Building the Kantorovich potential of three dipoles on 7 sites of a triangular lattice

A finite lattice model has three dipoles, at most one per site. Along two unit vectors at 60°, the sites are A (2,0), B (3,0), C (0,1), D (1,1), E (2,1), F (3,1), G (1,2):

     A B
  C D E F
     G

The dipolar pair energy 200/r³ is rounded to w = 200, 38, 25, 11, 7 at squared distances r² = 1, 3, 4, 7, 9. The mean occupations are ρ = A 0.5, B 0.4, C 0.2, D 0.55, E 0.6, F 0.3, G 0.45. A plan is a mixture of configurations (lists of occupied sites) with these means, and V is the least mean repulsion of any plan. No quantum state with these occupations has less.

The pair energies are
    B  C   D   E   F   G
A 200 38 200 200  38  38
B     11  38 200 200  25
C        200  25   7  38
D            200  25 200
E                200 200
F                     38

Given any potential u on the sites, call a configuration's repulsion minus its sum of u its net energy. If c is the lowest of the 35 net energies, averaging gives V ≥ c + Σ u_i ρ_i. Start from the potential of ρ less the one unit of charge nearest the site (its own first), rounded: u = A 246, B 194, C 48, D 283, E 365, F 111, G 168. The lowest is AFG, with c = 114 − 246 − 111 − 168 = −411, so V ≥ −411 + 693.75 = 282.75.

If every lowest configuration has at most k dipoles in a set S, but ρ(S) > k, raising u on S by δ gains δ(ρ(S) − k), until a fuller configuration ties. Each step scans many sets for an S with a large gain. It lists the configurations that are lowest, then one that ties with them soonest and its present net energy.
1. S = CDEFG has ρ = 2.1 but gets 2 from AFG. DEF has 3 there, at 425 − 283 − 365 − 111 = −334, so δ = 77. Now u = (246, 194, 125, 360, 442, 188, 245), c = −565, V ≥ 290.45.
2. S = ADEG has ρ = 2.1 but gets 2 from AFG, DEF. AEG has 3 there, at 438 − 246 − 442 − 245 = −495, so δ = 70. Now u = (316, 194, 125, 430, 512, 188, 315), c = −705, V ≥ 297.45.
3. S = ABCD has ρ = 1.65 but gets 1 from AEG, AFG, DEF. BDE has 2 there, at 438 − 194 − 430 − 512 = −698, so δ = 7. Now u = (323, 201, 132, 437, 512, 188, 315), c = −712, V ≥ 302.
4. S = CDG has ρ = 1.2 but gets 1 from AEG, AFG, BDE, DEF. CEG has 2 there, at 263 − 132 − 512 − 315 = −696, so δ = 16. Now u = (323, 201, 148, 453, 512, 188, 331), c = −728, V ≥ 305.2.
5. S = ACD has ρ = 1.25 but gets 1 from AEG, AFG, BDE, CEG, DEF. ACE has 2 there, at 263 − 323 − 148 − 512 = −720, so δ = 8. Now u = (331, 201, 156, 461, 512, 188, 331), c = −736, V ≥ 307.2.
6. S = AD has ρ = 1.05 but gets at most 1 from ACE, AEG, AFG, BDE, CEG, DEF. ADF has 2 there, at 263 − 331 − 461 − 188 = −717, so δ = 19. Now u = (350, 201, 156, 480, 512, 188, 331), c = −755, V ≥ 308.15.
7. S = CDG has ρ = 1.2 but gets 1 from ACE, ADF, AEG, AFG, BDE, DEF. BDG has 2 there, at 263 − 201 − 480 − 331 = −749, so δ = 6. Now u = (350, 201, 162, 486, 512, 188, 337), c = −761, V ≥ 309.35.

The lowest configurations can now be mixed into ρ, and such a plan attains the bound:
probability | configuration | repulsion | sum of u
0.2 | ACE | 38 + 200 + 25 = 263 | 1024
0.2 | BDE | 38 + 200 + 200 = 438 | 1199
0.2 | BDG | 38 + 25 + 200 = 263 | 1024
0.15 | AFG | 38 + 38 + 38 = 114 | 875
0.1 | AEG | 200 + 38 + 200 = 438 | 1199
0.1 | DEF | 200 + 25 + 200 = 425 | 1186
0.05 | ADF | 200 + 38 + 25 = 263 | 1024
Hence V = 0.2·263 + 0.2·438 + 0.2·263 + 0.15·114 + 0.1·438 + 0.1·425 + 0.05·263 = 309.35, which is 193.04 below the mean field, Σ_{i<j} w_ij ρ_i ρ_j ≈ 502.39. Relative to that 193.04, the gap was 14% initially, 6.2% after step 2, 2.1% after step 4 and 0.62% after step 6.

An error in the potential leaves the bound valid, at this price:
change | a lowest configuration | change in c | change in Σ u_i ρ_i | loss
u_E + 5 | ACE | −5 | 3 | 2
u_E − 5 | ADF | 0 | −3 | 3
u_D + 5 | ADF | −5 | 2.75 | 2.25
u_D − 5 | ACE | 0 | −2.75 | 2.75
u_A + 5 | ACE | −5 | 2.5 | 2.5
u_A − 5 | BDE | 0 | −2.5 | 2.5
u_G + 5 | AEG | −5 | 2.25 | 2.75
u_G − 5 | ACE | 0 | −2.25 | 2.25